Orientation of trimethylamine in 300 kV/cm

Treat trimethylamine (SMILES CN(C)C) as a rigid symmetric top with B = 8.672 GHz. A static field of 300 kV/cm acts on its dipole of 0.47 D (B3LYP/def2-SVPD). The coupling is 0.5034 GHz per D·kV/cm. In units of B, rounded, with constants dropped and nuclear spin ignored,

H = J² − 8.19 cos θ,

where θ is the angle between axis and field. The angular momentum J has projection M = 1 on the field and K = 3 on the axis. Bound the lowest energy E in this sector, and its ⟨cos θ⟩. All claims are about this model, not about experiment.

Bounds, including derived ones and the tabulated min U and max U, are rounded outwards (lower ones down, upper ones up). Slacks come from the printed numbers.

Put c = cos θ and write the state's θ dependence as (1 − c)(1 + c)²f(c). Then H takes f to −(1 − c²)f″ + (−2 + 8c)f′ + (12 − 8.19c)f. Dropping the derivatives gives E ≥ 3.81, from c = 1. The field-free state f = 1 has ⟨c⟩ = 0.25 and ⟨c²⟩ = 1/6, so E ≤ 9.9525.

For f = exp(∫W dc) the local energy is

U = 12 − 8.19c + (−2 + 8c)W − (1 − c²)(W′ + W²),

and Barta's inequalities put E between its least and greatest values on [−1, 1]. The least is concave in W, so finding a good polynomial W is a convex problem.

W = 0.93 gives U = 9.2751 − 0.75c + 0.8649c², with minimum 9.1125 at c = 0.43.

W = 0.9726 − 0.0785c gives U ≈ 9.187349 − 0.099502c + 0.233289c² − 0.152698c³ + 0.006162c⁴, with minima 9.17442 at c = 0.3 and 9.17460 at c = 1.

W = 0.978937 − 0.09717c + 0.014c² gives U ≈ 9.1809784 − 0.0019174c + 0.0189354c² − 0.0475259c³ + 0.0366562c⁴ − 0.0027208c⁵ + 0.000196c⁶, with minima 9.180921 at c = 0.07 and 9.180919 at c = 0.63.

In the table, Ritz's upper bound uses a polynomial f of one degree more than W. Degree 25 gives E ≤ 9.18126787, which is 0.771 below the field-free state's energy. Slack is the distance from min U up to that bound, relative to 0.771. The moments are those of the dual optimum, an uncertified distribution on the lowest points of U.

degree of W | min U | slack | max U | Ritz | ⟨c⟩ | ⟨c²⟩ | time
0 | 9.112 | 9.0% | 10.9 | 9.221 | 0.438 | 0.192 | 40 ms
1 | 9.1744 | 0.89% | 9.68 | 9.18207 | 0.427 | 0.254 | 60 ms
2 | 9.18091 | 0.046% | 9.29 | 9.1812753 | 0.425 | 0.259 | 80 ms
3 | 9.181222 | 0.0059% | 9.214 | 9.18126790 | 0.425 | 0.260 | 100 ms
5 | 9.18126740 | 6.1×10⁻⁵% | 9.1833 | 9.18126787 | 0.425 | 0.260 | 200 ms

The state of degree 25 has ⟨c⟩ = 0.425 and ⟨c²⟩ = 0.260. Altogether 9.18126740 ≤ E ≤ 9.18126787, or about 79.62 GHz for trimethylamine. Ritz's bound is at least as close as Barta's in every row. The constant W = 8.19/8 would make U flat, and the bound exact, if the cos²θ coupling were W² ≈ 1.05 in place of 0.

E is concave in the coupling x = 8.19 of cos θ, with slope −⟨cos θ⟩. Lower bounds on either side (each from its own W), with the Ritz bound at x (rounded up), therefore enclose the slope. W of degree 0 gives E ≥ 10.34 at x = 5.19 and E ≥ 7.72 at 11.19, so (10.34 − 9.19)/3 ≤ ⟨cos θ⟩ ≤ (9.19 − 7.72)/3, or 0.38 ≤ ⟨cos θ⟩ ≤ 0.49. W of degree 1 gives E ≥ 9.592 at x = 7.19 and E ≥ 8.739 at 9.19, so (9.592 − 9.182)/1 ≤ ⟨cos θ⟩ ≤ (9.182 − 8.739)/1, or 0.410 ≤ ⟨cos θ⟩ ≤ 0.443. W of degree 5 gives E ≥ 9.1855203 at x = 8.18 and E ≥ 9.1770127 at 8.2, so (9.1855203 − 9.1812679)/0.01 ≤ ⟨cos θ⟩ ≤ (9.1812679 − 9.1770127)/0.01, or 0.42524 ≤ ⟨cos θ⟩ ≤ 0.42552. The mean dipole of trimethylamine along the field is between 0.19986 and 0.20000 D.

Gaps and ratios use the printed bounds unless stated. Intermediate decimals and uncertified values are each rounded from full precision. The final lower bound is the table's at degree 5.